Testing six moments of two qubits

X, Y, Z are Pauli matrices. Does any state have these means?
  (a) ⟨X₁⟩ = 0.8, ⟨X₂⟩ = −0.8, ⟨Z₁⟩ = −0.1, ⟨Z₂⟩ = 0, ⟨X₁Z₂⟩ = 0, ⟨Z₁Z₂⟩ = −0.8
  (b) ⟨X₁⟩ = −1, ⟨X₂⟩ = 0.8, ⟨Z₁⟩ = 0.1, ⟨Z₂⟩ = 0.6, ⟨X₁Z₂⟩ = −0.5, ⟨Z₁Z₂⟩ = 0
  (c) ⟨X₁⟩ = −0.9, ⟨X₂⟩ = −0.8, ⟨Z₁⟩ = 0, ⟨Z₂⟩ = 0, ⟨X₁Z₂⟩ = 0.1, ⟨Z₁Z₂⟩ = −0.6
  (d) ⟨X₁⟩ = 0.6, ⟨X₂⟩ = 0.6, ⟨Z₁⟩ = 0.2, ⟨Z₂⟩ = 0, ⟨X₁Z₂⟩ = 0, ⟨Z₁Z₂⟩ = −0.8

(a) For A = x₁ + x₂·X₁ + x₃·iY₁ + x₄·X₁Z₂ + x₅·iX₁Y₂ with real x, every state has ⟨A†A⟩ = xᵀMx ≥ 0. Here Mᵢⱼ is the real part of ⟨Oᵢ†Oⱼ⟩, for the operators O in A:
  M₁₁ = 1; M₁₂ = ⟨X₁⟩; M₁₃ = 0; M₁₄ = ⟨X₁Z₂⟩; M₁₅ = 0
  M₂₂ = 1; M₂₃ = −⟨Z₁⟩; M₂₄ = ⟨Z₂⟩; M₂₅ = 0
  M₃₃ = 1; M₃₄ = −⟨Z₁Z₂⟩; M₃₅ = 0
  M₄₄ = 1; M₄₅ = ⟨X₂⟩
  M₅₅ = 1
With the given numbers, M = [[1, 0.8, 0, 0, 0], [0.8, 1, 0.1, 0, 0], [0, 0.1, 1, 0.8, 0], [0, 0, 0.8, 1, −0.8], [0, 0, 0, −0.8, 1]]. No principal 2 × 2 minor is negative. Completing squares,
  10xᵀMx = (2/5)(5x₁ + 4x₂)² + (2/5)(−4x₄ + 5x₅)² + (2/45)(20x₃ + 9x₄)² + (1/90)(18x₂ + 5x₃)² − (145/18)x₃².

The squared forms are independent, so a negative coefficient makes xᵀMx negative for some x, and no state has these means. For example, A = iY₁ − X₁Z₂ − iX₁Y₂ demands 3 + 2⟨Z₁Z₂⟩ + 2⟨X₂⟩ ≥ 0, but 3 + 2·(−0.8) + 2·(−0.8) = −0.2.

(b) With the given numbers, M = [[1, −1, 0, −0.5, 0], [−1, 1, −0.1, 0.6, 0], [0, −0.1, 1, 0, 0], [−0.5, 0.6, 0, 1, 0.8], [0, 0, 0, 0.8, 1]]. Completing squares,
  10xᵀMx = (2/5)(4x₄ + 5x₅)² + (1/10)(−x₂ + 10x₃)² + (5/2)(2x₁ − 2x₂ − x₄)² + (1/110)(10x₂ + 11x₄)² − (111/110)x₂².

No state has these means: A = 2 + 3X₁ − 2X₁Z₂ + iX₁Y₂ demands 18 + 12⟨X₁⟩ − 8⟨X₁Z₂⟩ − 12⟨Z₂⟩ − 4⟨X₂⟩ ≥ 0, but 18 + 12·(−1) − 8·(−0.5) − 12·0.6 − 4·0.8 = −0.4.

(c) With the given numbers, M = [[1, −0.9, 0, 0.1, 0], [−0.9, 1, 0, 0, 0], [0, 0, 1, 0.6, 0], [0.1, 0, 0.6, 1, −0.8], [0, 0, 0, −0.8, 1]]. Completing squares,
  10xᵀMx = (2/5)(5x₃ + 3x₄)² + (2/5)(−4x₄ + 5x₅)² + (1/10)(−9x₁ + 10x₂)² + (1/190)(19x₁ + 10x₄)² − (10/19)x₄².

No state has these means: A = 1 + X₁ + 2iY₁ − 3X₁Z₂ − 2iX₁Y₂ demands 19 + 2⟨X₁⟩ − 6⟨X₁Z₂⟩ − 4⟨Z₁⟩ − 6⟨Z₂⟩ + 12⟨Z₁Z₂⟩ + 12⟨X₂⟩ ≥ 0, but 19 + 2·(−0.9) − 6·0.1 + 12·(−0.6) + 12·(−0.8) = −0.2.

(d) With the given numbers, M = [[1, 0.6, 0, 0, 0], [0.6, 1, −0.2, 0, 0], [0, −0.2, 1, 0.8, 0], [0, 0, 0.8, 1, 0.6], [0, 0, 0, 0.6, 1]]. Completing squares,
  5xᵀMx = (1/5)(5x₁ + 3x₂)² + (1/5)(3x₄ + 5x₅)² + (1/5)(5x₃ + 4x₄)² + (1/80)(16x₂ − 5x₃)² − (5/16)x₃².

No state has these means: A = 1 − X₁ − 3iY₁ + 4X₁Z₂ − 2iX₁Y₂ demands 31 − 2⟨X₁⟩ + 8⟨X₁Z₂⟩ − 6⟨Z₁⟩ − 8⟨Z₂⟩ + 24⟨Z₁Z₂⟩ − 16⟨X₂⟩ ≥ 0, but 31 − 2·0.6 − 6·0.2 + 24·(−0.8) − 16·0.6 = −0.2.